³⁵S in the d5/2–s1/2–d3/2 shell model with a surface delta force

³⁵S is modelled as eight protons and eleven neutrons outside an inert ¹⁶O core, in the finite basis of the orbits 0d5/2, 1s1/2 and 0d3/2 at ε = 0, 0.9 and 5.1 MeV. They interact only through the surface delta force −4πA δ(Ω₁₂), with all radial integrals set to 1 and A = 0.8 MeV for pairs of isospin 0 and 0.7 MeV for isospin 1. Bound the ground-state energy E, the lowest of 822 levels.

After allowing for any numerical error, bounds are rounded outwards (lower ones down, upper ones up). Gaps come from the printed numbers.

Diagonal elements of the interaction V, in MeV:
d5/2–d5/2, J = 0…5: −2.10, −1.30, −0.48, −0.73, −0.20, −1.14
d5/2–s1/2, J = 2, 3: −0.64, −1.60 (T = 0) and −0.84, 0 (T = 1)
d5/2–d3/2, J = 1…4: −2.88, −1.14, −0.59, −1.14 (T = 0) and 0, −0.24, 0, −0.80 (T = 1)
s1/2–s1/2, J = 0, 1: −0.70, −0.80
s1/2–d3/2, J = 1, 2: −1.60, −0.96 (T = 0) and 0, −0.56 (T = 1)
d3/2–d3/2, J = 0…3: −1.40, −0.96, −0.28, −0.96
Between J = 0 pairs in d5/2, s1/2, d3/2, V ≈ [−2.10, −1.21, −1.71; −1.21, −0.70, −0.99; −1.71, −0.99, −1.40].

Average over all determinants of protons (d5/2)⁶ (s1/2)², neutrons (d5/2)⁶ (s1/2)² (d3/2)³. Pair counts times means of the unrounded V, isospin 0 then 1, are 21·(−1.02857) + 45·(−0.42000) for d5/2–d5/2, 12·(−1.20000) + 36·(−0.35000) for d5/2–s1/2, 9·(−1.20000) + 27·(−0.35000) for d5/2–d3/2, 3·(−0.80000) + 3·(−0.70000) for s1/2–s1/2, 3·(−1.20000) + 9·(−0.35000) for s1/2–d3/2 and 3·(−0.46667) for d3/2–d3/2. With Σε = 18.9, this centroid gives E ≤ −81.49.

H is the sum over 171 pairs of V + (ε₁ + ε₂)/18, whose lowest eigenvalues, with their (J, T), are at least −4.600 (1, 0), −4.010 (0, 1), −2.670 (3, 0), −2.502 (2, 0) and −2.391 (1, 0). So E ≥ 171·(−4.600) ≥ −786.60. By Sasaki's bound one pair state holds at most (19 − 1)/2 = 9 pairs, so filling the multiplets gives E ≥ 27·(−4.600) + 27·(−4.010) + 63·(−2.670) + 45·(−2.502) + 9·(−2.391) ≥ −534.79.

Minimizing ⟨H⟩ over two-body density matrices that obey necessary conditions gives a lower bound. Coupled to good angular momentum, the matrix has 63 entries, with ⟨T²⟩ ≥ 15/4. D, Q and G require ⟨O†O⟩ ≥ 0 for O = aa, a†a† and a†a, and T1 and T2 require ⟨O†O + OO†⟩ ≥ 0 for a†a†a† and a†a†a, in blocks labelled by the rank and isospin of O. Where a row's optimum clearly violates a block not yet imposed, one is named. The last row gives up isospin averaging, to fix exactly Z = 8 valence protons.
conditions | blocks, largest size | E ≥ | gap | violated eigenvalue | time
D | 10, 5 | −713.95 | 13151% | G(2, 0): −14 | 30 ms
DQ | 20, 5 | −105.80 | 481% | G(1, 0): −0.92 | 40 ms
DG | 22, 8 | −88.91 | 129% | Q(1, 0): −0.18 | 70 ms
DQG | 32, 8 | −86.03 | 69% | T2(3/2, 1/2): −0.068 | 80 ms
+T1 | 45, 22 | −86.01 | 69% | T2(3/2, 1/2): −0.063 | 0.2 s
+T2 | 60, 66 | −84.92 | 46% | – | 0.8 s
+sharp Z | 64, 130 | −82.97 | 5.2% | – | 22 s
From above, Hartree–Fock (0.2 s) gives −81.54 and diagonalization (822 states, 0.2 s) gives −82.72. So −82.97 ≤ E ≤ −82.72 MeV, with the lower bound from the +sharp Z row, whose own certificate isn't printed. Gaps to that upper bound are shares of 4.80 MeV, the depth of V's lowest eigenvalue.

In the trial state, the DQG certificate's squares make up its gap of 3.31 MeV (G 62%, Q 38%). Of its 12 G blocks, these matter most. Listed, from unrounded values, are the lowest eigenvalue at the DQ optimum, the MeV lost if the block is dropped, its squares' value in the trial state, and the main transitions in its leading square.
block | eigenvalue | loss | value | transitions
(1, 0) | −0.92 | 4.6 | 0.98 | 79% d5/2→d5/2, 14% d3/2→d3/2, 4% s1/2→s1/2
(2, 0) | −0.56 | 0.46 | 0.28 | 54% d3/2→d5/2, 14% d3/2→s1/2, 11% s1/2→d5/2
(3, 0) | −0.81 | 0.21 | 0.38 | 43% d3/2→d3/2, 40% d5/2→d5/2, 12% d3/2→d5/2
(1, 1) | −0.10 | 0.050 | 0.28 | 59% d3/2→d5/2, 21% d5/2→d5/2, 16% s1/2→s1/2
(2, 1) | −0.07 | 0.036 | 0.10 | 34% d3/2→s1/2, 31% s1/2→d5/2, 27% d3/2→d5/2

The orbits' occupations (uncertified), and the number of pairs in the fullest J = 0 isotriplet, with I the total spin:
optimum | d5/2 | s1/2 | d3/2 | pairs | ⟨I²⟩
DQ | 10.45 | 3.44 | 5.11 | 8.91 | −69.5
DQG | 11.42 | 3.65 | 3.93 | 3.29 | 0.03
+T1 | 11.35 | 3.64 | 4.02 | 3.30 | 0.0
+T2 | 11.56 | 3.74 | 3.69 | 3.10 | 0.5
Hartree–Fock | 12.00 | 3.99 | 3.01 | 3.00 | 3.8
diagonalization | 11.81 | 3.88 | 3.31 | 3.02 | 3.8
The +T2 optimum is still no state, as an odd number of nucleons has ⟨I²⟩ ≥ 3/4.

The lowest level of each of these spins, with the same H, has these two lower bounds and upper bound:
I | DQG | +T2, proton number fixed exactly | E ≤
1/2 | −85.94 | −82.67 | −79.68
3/2 | −85.50 | −82.88 | −82.72
5/2 | −84.73 | −82.15 | −79.41
7/2 | −83.57 | −80.94 | −78.50
9/2 | −81.97 | −79.30 | −77.47
11/2 | −79.94 | −77.21 | −76.86
13/2 | −77.46 | −74.59 | −72.58
Above the I = 3/2 level, I = 1/2 lies at 0.05 to 3.20, I = 5/2 lies at 0.57 to 3.47 and I = 7/2 lies at 1.78 to 4.38 MeV, and I = 9/2, 11/2 and 13/2 lie above it too.